H₇⁶⁺ as a centred hexagon, lowest π state: a lower bound from the local energy, built term by term

An electron moves around these fixed nuclei, with positions (x, y, z) in bohr:
  1: charge 1 at (0, 0, 0)
  2: charge 1 at (1.6, 0, 0)
  3: charge 1 at (0.8, 1.39, 0)
  4: charge 1 at (−0.8, 1.39, 0)
  5: charge 1 at (−1.6, 0, 0)
  6: charge 1 at (−0.8, −1.39, 0)
  7: charge 1 at (0.8, −1.39, 0)
E is the lowest level that is odd in z. In atomic units, without the constant repulsion between the nuclei, H = −∇²/2 + V, where V is the sum over the nuclei of −(charge)/(distance from the nucleus). The lowest such state is χ = z times a positive function, as it has no nodes beyond those that its symmetry forces. Since ∇²χ = 0, ∇²(χf) = χΔf, where Δf = ∇²f + 2∇χ·∇f/χ.
A variational calculation with many Gaussians gives E ≈ −2.6307 (computed). The task is to prove a lower bound without a basis set.

Terms that are alike share a coefficient, and are written as sums:
  Σ is over all the nuclei
  Σ_A is over nucleus 1
  Σ_B is over nuclei 2, 3, 4, 5, 6 and 7
  Σ_K is over the pairs (1, 2), (1, 3), (1, 4), (1, 5), (1, 6) and (1, 7), 1.6 apart
  Σ_L is over the pairs (2, 3), (2, 7), (3, 4), (4, 5), (5, 6) and (6, 7), 1.6 apart
  Σ_T is over the triples (1, 2, 3), (1, 2, 7), (1, 3, 4), (1, 4, 5), (1, 5, 6) and (1, 6, 7)
Inside a sum, a, b and d are the electron's distances from the first, second and third nucleus. So |∇a| = 1 and Δa = 4/a, and c = ∇a·∇b is the cosine of the angle between the directions to the two nuclei. Also r² = x² + y² + z².

The local energy of φ = χ exp(−S) is
  W = Hφ/φ = V + ΔS/2 − |∇S|²/2.
For any state ψ of this symmetry, integration by parts gives ⟨ψ|H − W|ψ⟩ = ∫|∇ψ − ψ∇φ/φ|²/2 ≥ 0, so E ≥ inf W (Barta's inequality). Here S must be finite inside the region. It may have cusps, but no kink across a surface, which would add a delta function to W. W is concave in the coefficients of S, so optimizing them is a convex problem with one constraint for each configuration, and only a few constraints are active. Adding a multiple of f to S changes W at the rate Δf/2 − ∇S·∇f. It can raise the best bound by at most its coefficient times the sum of these rates, weighted by the active constraints' Lagrange multipliers. Limits are for ε → 0⁺. Where W diverges, the constraint is that its leading coefficient is not negative, and the rates are those of that coefficient. The rates use the printed coefficients. Multipliers and optimized values are only computed. The multipliers add up to 1, apart from those where W diverges, and negligible ones are left out. “Proved” means that W ≥ the bound was verified for all configurations by interval arithmetic on boxes, with 1/r as a coordinate far away, and with each pole bounded through its coefficient. Proved bounds are rounded down, and the gaps and their percentages come from the bounds and E as printed.

Start with S = α Σ_A(a) + β Σ_B(a), a product of orbitals on all the nuclei. W's poles at the nuclei must not be negative, so α ≥ 1/2 and β ≥ 1/2. But far away all the ∇a are parallel, so |∇S|² tends to at least 49/4, and the best bound is only −49/8. S needs each cusp only near its own nucleus.

Each new term comes from a scan of simple ones, with additive constants sized from the variational calculation. Every candidate in turn is added, with all the coefficients roughly optimized, and one is picked by how close its bound comes to the computed E, with a penalty for a long formula. The other candidates shown are sampled afterwards, favouring those that gain, but leaving out any that beat it or nearly tie. Pairs of the candidates shown are tried too, though some may be skipped. A pair is kept only if it looks clearly better than those tried that include the term picked and have no tiny coefficient. The search also tries dropping a term that it added earlier, or changing any additive constant in it. These tries are reported only when they are adopted.

Round 1. About 110 candidates are tried for a term γf, including these:
  f = ln(Σ(exp(−a))), for which, with m for the sum, ∇m = Σ((−exp(−a))∇a), Δm = Σ((1 − 4/a) exp(−a)) and Δf = Δm/m − |∇m|²/m².
  f = Σ_A(√(5 + a²)), Δf = Σ_A(5/√(5 + a²) − a²/((5 + a²)√(5 + a²))).
  f = Σ_A(√(2 + a²)), Δf = Σ_A(5/√(2 + a²) − a²/((2 + a²)√(2 + a²))).
  f = Σ_K(1/(5 + ab)), Δf = Σ_K(−4a/(b(5 + ab)²) − 4b/(a(5 + ab)²) − 2c/(5 + ab)² + 2a²/(5 + ab)³ + 2b²/(5 + ab)³ + 4abc/(5 + ab)³).
  f = Σ_K(ln(a² + b²)), Δf = Σ_K(20/(a² + b²) − 4a²/(a² + b²)² − 4b²/(a² + b²)² − 8abc/(a² + b²)²).
  f = Σ_K(b/(0.5 + a)), Δf = Σ_K(4/(b(0.5 + a)) − 4b/(a(0.5 + a)²) − 2c/(0.5 + a)² + 2b/(0.5 + a)³).
With all the coefficients optimized again:
  f | best γ | bound
  ln(Σ(exp(−a))) | −0.71 | −2.67
  Σ_A(√(5 + a²)) | −2.4 | −2.84
  Σ_A(√(2 + a²)) | −2.2 | −2.85
  Σ_K(1/(5 + ab)) | −4.3 | −2.78
  Σ_K(ln(a² + b²)) | no gain (meaning under about 1% of what is left to gain)
  Σ_K(b/(0.5 + a)) | −0.23 | −2.95
Keep ln(Σ(exp(−a))), so that S = α Σ_A(a) + β Σ_B(a) + γ ln(Σ(exp(−a))).
With γ = −0.71, β = 0.18 and α = 0.18, E ≥ −2.676 is proved, which leaves a gap of 0.045 to the computed E.
At the optimum, the active constraints are:
  (1) (0, 0, 1.1), 1.1 from nucleus 1: multiplier 0.61
  (2) (0, 2.3, 0), 1.2 from nuclei 3 and 4: multiplier 0.39
  (3) (ε, 0, 0), on nucleus 1: εW → 2α − 0.906γ − 1 (to three digits), multiplier 0.0023

Round 2. About 90 candidates are tried for a term δf, including these:
  f = Σ_K(a/(a + b)), Δf = Σ_K(4/(a(a + b)) − 2(3 + c)/(a + b)² − 4a/(b(a + b)²) + 4a(1 + c)/(a + b)³).
  f = Σ_B(√(2 + a²)), Δf = Σ_B(5/√(2 + a²) − a²/((2 + a²)√(2 + a²))).
  f = Σ_L((a − b)⁴), Δf = Σ_L(16(a − b)³/a − 16(a − b)³/b + 24(1 − c)(a − b)²).
  f = z²/(0.5 + r²), Δf = 6/(0.5 + r²) − 18z²/(0.5 + r²)² + 8r²z²/(0.5 + r²)³.
  f = Σ_L(1/(a + b)), Δf = Σ_L(−4/(a(a + b)²) − 4/(b(a + b)²) + 4(1 + c)/(a + b)³).
  f = Σ_K(ab/(a + b)), Δf = Σ_K(4a/(b(a + b)) + 4b/(a(a + b)) + 2c/(a + b) − 2a(3 + c)/(a + b)² − 2b(3 + c)/(a + b)² + 4ab(1 + c)/(a + b)³).
  f = Σ_K(1/(a² + b²)), Δf = Σ_K(−20/(a² + b²)² + 8a²/(a² + b²)³ + 8b²/(a² + b²)³ + 16abc/(a² + b²)³).
With all the coefficients optimized again:
  f | rates at (1), (2), (3) | weighted sum | best δ | bound
  Σ_K(a/(a + b)) | 0.18, −0.34, 7.5 | −0.0056 | no gain
  Σ_B(√(2 + a²)) | 1.9, −2.3, 0 | 0.26 | 0.13 | −2.649
  Σ_L((a − b)⁴) | 0.00016, −35, 0 | −14 | −0.0019 | −2.659
  z²/(0.5 + r²) | −1.3, 0.52, 0 | −0.59 | −0.028 | −2.666
  Σ_L(1/(a + b)) | 0.097, 0.33, 0 | 0.19 | 0.090 | −2.659
  Σ_K(ab/(a + b)) | 1.01, −1.71, 12.0 | −0.023 | no gain
  Σ_K(1/(a² + b²)) | 0.38, 0.55, 0 | 0.45 | 0.016 | −2.669
Keep Σ_B(√(2 + a²)), so that S = α Σ_A(a) + β Σ_B(a) + γ ln(Σ(exp(−a))) + δ Σ_B(√(2 + a²)).
With δ = 0.13, γ = −0.82, β = 0.057 and α = 0.168, E ≥ −2.6492 is proved, which leaves a gap of 0.019.
At the optimum, the active constraints are:
  (1) (0, 0, 1.7), 1.7 from nucleus 1: multiplier 0.538
  (2) (0, 2.1, 0), 1.1 from nuclei 3 and 4: multiplier 0.28
  (3) (0.6, 0.4, 0), 0.72 from nucleus 1: multiplier 0.18
  (4) (0, 2.4, 0), 1.3 from nuclei 3 and 4: multiplier 0.002

Round 3. About 70 candidates are tried for a term ηf, including these:
  f = Σ_L(1/(a² + b²)), Δf = Σ_L(−20/(a² + b²)² + 8a²/(a² + b²)³ + 8b²/(a² + b²)³ + 16abc/(a² + b²)³).
  f = z²/(0.5 + r²)², Δf = 6/(0.5 + r²)² − 36z²/(0.5 + r²)³ + 24r²z²/(0.5 + r²)⁴.
  f = Σ_L((a − b)⁴).
  f = Σ_K((a − b)⁴), Δf = Σ_K(16(a − b)³/a − 16(a − b)³/b + 24(1 − c)(a − b)²).
With all the coefficients optimized again:
  f | rates at (1), (2), (3), (4) | weighted sum | best η | bound
  Σ_L(1/(a² + b²)) | 0.38, −0.11, −2.2, 0.43 | −0.22 | −0.013 | −2.6460
  z²/(0.5 + r²)² | 0.0085, 0.12, 2.9, 0.077 | 0.56 | 0.0021 | −2.6477
  Σ_L((a − b)⁴) | 0.000076, −41, 4.0, −32 | −11 | −0.0016 | −2.6374
  Σ_K((a − b)⁴) | 8.6, −10, −42, −11 | −5.8 | −0.00018 | −2.6478
Keep Σ_L((a − b)⁴), so that S = α Σ_A(a) + β Σ_B(a) + γ ln(Σ(exp(−a))) + δ Σ_B(√(2 + a²)) + η Σ_L((a − b)⁴).
With η = −0.0016, δ = 0.116, γ = −0.735, β = 0.078 and α = 0.193, E ≥ −2.6378 is proved, which leaves a gap of 0.0071.
At the optimum, the active constraints are:
  (1) (0.8, 0.4, 1.4), 1.7 from nuclei 1, 2 and 3: multiplier 0.57
  (2) (2.7, 0, 0), 1.1 from nucleus 2: multiplier 0.2
  (3) (0.75, 0.36, 0.21), 0.86 from nucleus 1: multiplier 0.12
  (4) (0.8, 0, 0.3), 0.85 from nuclei 1 and 2: multiplier 0.11

Round 4. About 70 candidates are tried for a term ζf, including these:
  f = Σ_T(abd/(a + b + d)²).
  f = Σ_K((a − b)⁴).
  f = Σ_K(ln(a + b)), Δf = Σ_K(4/(a(a + b)) + 4/(b(a + b)) − 2(1 + c)/(a + b)²).
  f = Σ_K(ln(2 + (a − b)²)), Δf = Σ_K(8(a − b)/(a(2 + (a − b)²)) − 8(a − b)/(b(2 + (a − b)²)) + 4(1 − c)/(2 + (a − b)²) + 8(a − b)²(c − 1)/(2 + (a − b)²)²).
  f = Σ_T(abd/(a + b + d)³).
  f = z²/(0.5 + r²).
With all the coefficients optimized again:
  f | rates at (1), (2), (3), (4) | weighted sum | best ζ | bound
  Σ_T(abd/(a + b + d)²) | −0.22, −0.59, 0.84, 0.86 | −0.048 | −0.030 | −2.6361
  Σ_K((a − b)⁴) | 5.2, −21, −29, −25 | −7.5 | −0.00051 | −2.6346
  Σ_K(ln(a + b)) | −1.3, −2.5, 6.1, 6.0 | 0.15 | 0.030 | −2.6345
  Σ_K(ln(2 + (a − b)²)) | 1.1, −1.0, 0.20, −0.073 | 0.44 | 0.0056 | −2.6352
  Σ_T(abd/(a + b + d)³) | −0.022, −0.0084, −0.022, −0.0044 | −0.017 | −0.074 | −2.6363
  z²/(0.5 + r²) | −0.40, 0.39, 2.2, 1.9 | 0.32 | 0.0092 | −2.6359
Keep Σ_K(ln(a + b)), so that S = α Σ_A(a) + β Σ_B(a) + γ ln(Σ(exp(−a))) + δ Σ_B(√(2 + a²)) + η Σ_L((a − b)⁴) + ζ Σ_K(ln(a + b)).
With ζ = 0.03, η = −0.0019, δ = 0.171, γ = −0.711, β = 0.044 and α = 0.0771, E ≥ −2.6347 is proved, which leaves a gap of 0.0040.
At the optimum, the active constraints are:
  (1) (0.6, 0, 1.7), 1.8 from nucleus 1: multiplier 0.43
  (2) (1, 0, 0.6), 0.85 from nucleus 2: multiplier 0.26
  (3) (2.7, 0, 0), 1.1 from nucleus 2: multiplier 0.16
  (4) (0, 0, 0.7), 0.70 from nucleus 1: multiplier 0.07
  (5) (0.5, 0, 0.8), 0.94 from nucleus 1: multiplier 0.07
  (6) (2.3, 0, 0), 0.70 from nucleus 2: multiplier 0.01

Round 5. About 50 candidates are tried for a term κf, including these:
  f = ln(0.5 + r²), Δf = 10/(0.5 + r²) − 4r²/(0.5 + r²)².
  f = Σ_K(ln(5 + (a − b)²)), Δf = Σ_K(8(a − b)/(a(5 + (a − b)²)) − 8(a − b)/(b(5 + (a − b)²)) + 4(1 − c)/(5 + (a − b)²) + 8(a − b)²(c − 1)/(5 + (a − b)²)²).
  f = z²/(0.5 + r²).
  f = Σ_T(abd/(a + b + d)²).
  f = Σ_L(1/(a + b)).
One more from the sample is left out, because its weighted sum of rates is unreliable.
With all the coefficients optimized again:
  f | rates at (1), (2), (3), (4), (5), (6) | weighted sum | best κ | bound
  ln(0.5 + r²) | −0.63, 0.65, −0.88, 2.6, 1.2, −0.86 | 0.015 | no gain
  Σ_K(ln(5 + (a − b)²)) | 0.60, 0.14, −0.58, −1.5, −0.045, −0.96 | 0.084 | 0.013 | −2.6337
  z²/(0.5 + r²) | −0.56, 0.70, 0.39, −1.2, −0.49, 0.52 | −0.11 | −0.0024 | −2.6345
  Σ_T(abd/(a + b + d)²) | −0.346, 0.445, −0.585, 1.02, 0.442, −0.203 | −0.026 | −0.012 | −2.6344
  Σ_L(1/(a + b)) | 0.37, −0.73, 0.51, −0.28, −0.22, 0.38 | 0.020 | no gain
Keep Σ_K(ln(5 + (a − b)²)), so that S = α Σ_A(a) + β Σ_B(a) + γ ln(Σ(exp(−a))) + δ Σ_B(√(2 + a²)) + η Σ_L((a − b)⁴) + ζ Σ_K(ln(a + b)) + κ Σ_K(ln(5 + (a − b)²)).
With κ = 0.013, ζ = 0.02, η = −0.0017, δ = 0.155, γ = −0.752, β = 0.0448 and α = 0.1305, E ≥ −2.6338 is proved, which leaves a gap of 0.0031.
At the optimum, the active constraints are:
  (1) (0.88, 0.44, 1.57), 1.8 from nuclei 2 and 3: multiplier 0.53
  (2) (1, 0, 0.6), 0.85 from nucleus 2: multiplier 0.2
  (3) (2.7, 0, 0), 1.1 from nucleus 2: multiplier 0.11
  (4) (0, 0, 0.67), 0.67 from nucleus 1: multiplier 0.1
  (5) (0, 1.3, 0), 0.81 from nuclei 3 and 4: multiplier 0.06

Round 6. About 45 candidates are tried for a term νf, including these:
  f = Σ_L(1/(a + b)).
  f = Σ_K(1/(a² + b²)).
  f = Σ_K(a/(0.5 + b)), Δf = Σ_K(4/(a(0.5 + b)) − 4a/(b(0.5 + b)²) − 2c/(0.5 + b)² + 2a/(0.5 + b)³).
  f = Σ_L(1/(a² + b²)).
With all the coefficients optimized again:
  f | rates at (1), (2), (3), (4), (5) | weighted sum | best ν | bound
  Σ_L(1/(a + b)) | 0.36, −0.73, 0.52, −0.31, −2.3 | −0.067 | −0.037 | −2.63307
  Σ_K(1/(a² + b²)) | 0.607, −1.06, 0.447, −1.13, −1.36 | −0.036 | no gain
  Σ_K(a/(0.5 + b)) | −0.68, 0.57, −1.0, 4.6, −1.1 | 0.038 | 0.0064 | −2.63346
  Σ_L(1/(a² + b²)) | 0.40, −0.74, 0.47, −0.17, −6.2 | −0.27 | −0.0076 | −2.63316
Keep Σ_L(1/(a + b)), so that S = α Σ_A(a) + β Σ_B(a) + γ ln(Σ(exp(−a))) + δ Σ_B(√(2 + a²)) + η Σ_L((a − b)⁴) + ζ Σ_K(ln(a + b)) + κ Σ_K(ln(5 + (a − b)²)) + ν Σ_L(1/(a + b)).
With ν = −0.04, κ = 0.02, ζ = 0.014, η = −0.0015, δ = 0.187, γ = −0.79, β = 0.00567 and α = 0.1557, E ≥ −2.6332 is proved, which leaves a gap of 0.0025.

So far, S = 0.1557 Σ_A(a) + 0.00567 Σ_B(a) − 0.79 ln(Σ(exp(−a))) + 0.187 Σ_B(√(2 + a²)) − 0.0015 Σ_L((a − b)⁴) + 0.014 Σ_K(ln(a + b)) + 0.02 Σ_K(ln(5 + (a − b)²)) − 0.04 Σ_L(1/(a + b))
gives E ≥ −2.6332. The gap is 0.095% of the binding energy, −E.

The search went further. Those steps are left out, as each gained little or was not proved, but they did lead to a better bound. The best one proved is E ≥ −2.633, which leaves a gap of 0.0023, and comes from
  S = 0.1486 Σ_A(a) − 0.0085 Σ_B(a) − 0.782 ln(Σ(exp(−a))) + 0.201 Σ_B(√(2 + a²)) − 0.00147 Σ_L((a − b)⁴) + 0.016 Σ_K(ln(a + b)) + 0.023 Σ_K(ln(5 + (a − b)²)) − 0.04 Σ_L(1/(a + b)) − 0.03 ln(Σ(1/(1 + a²))).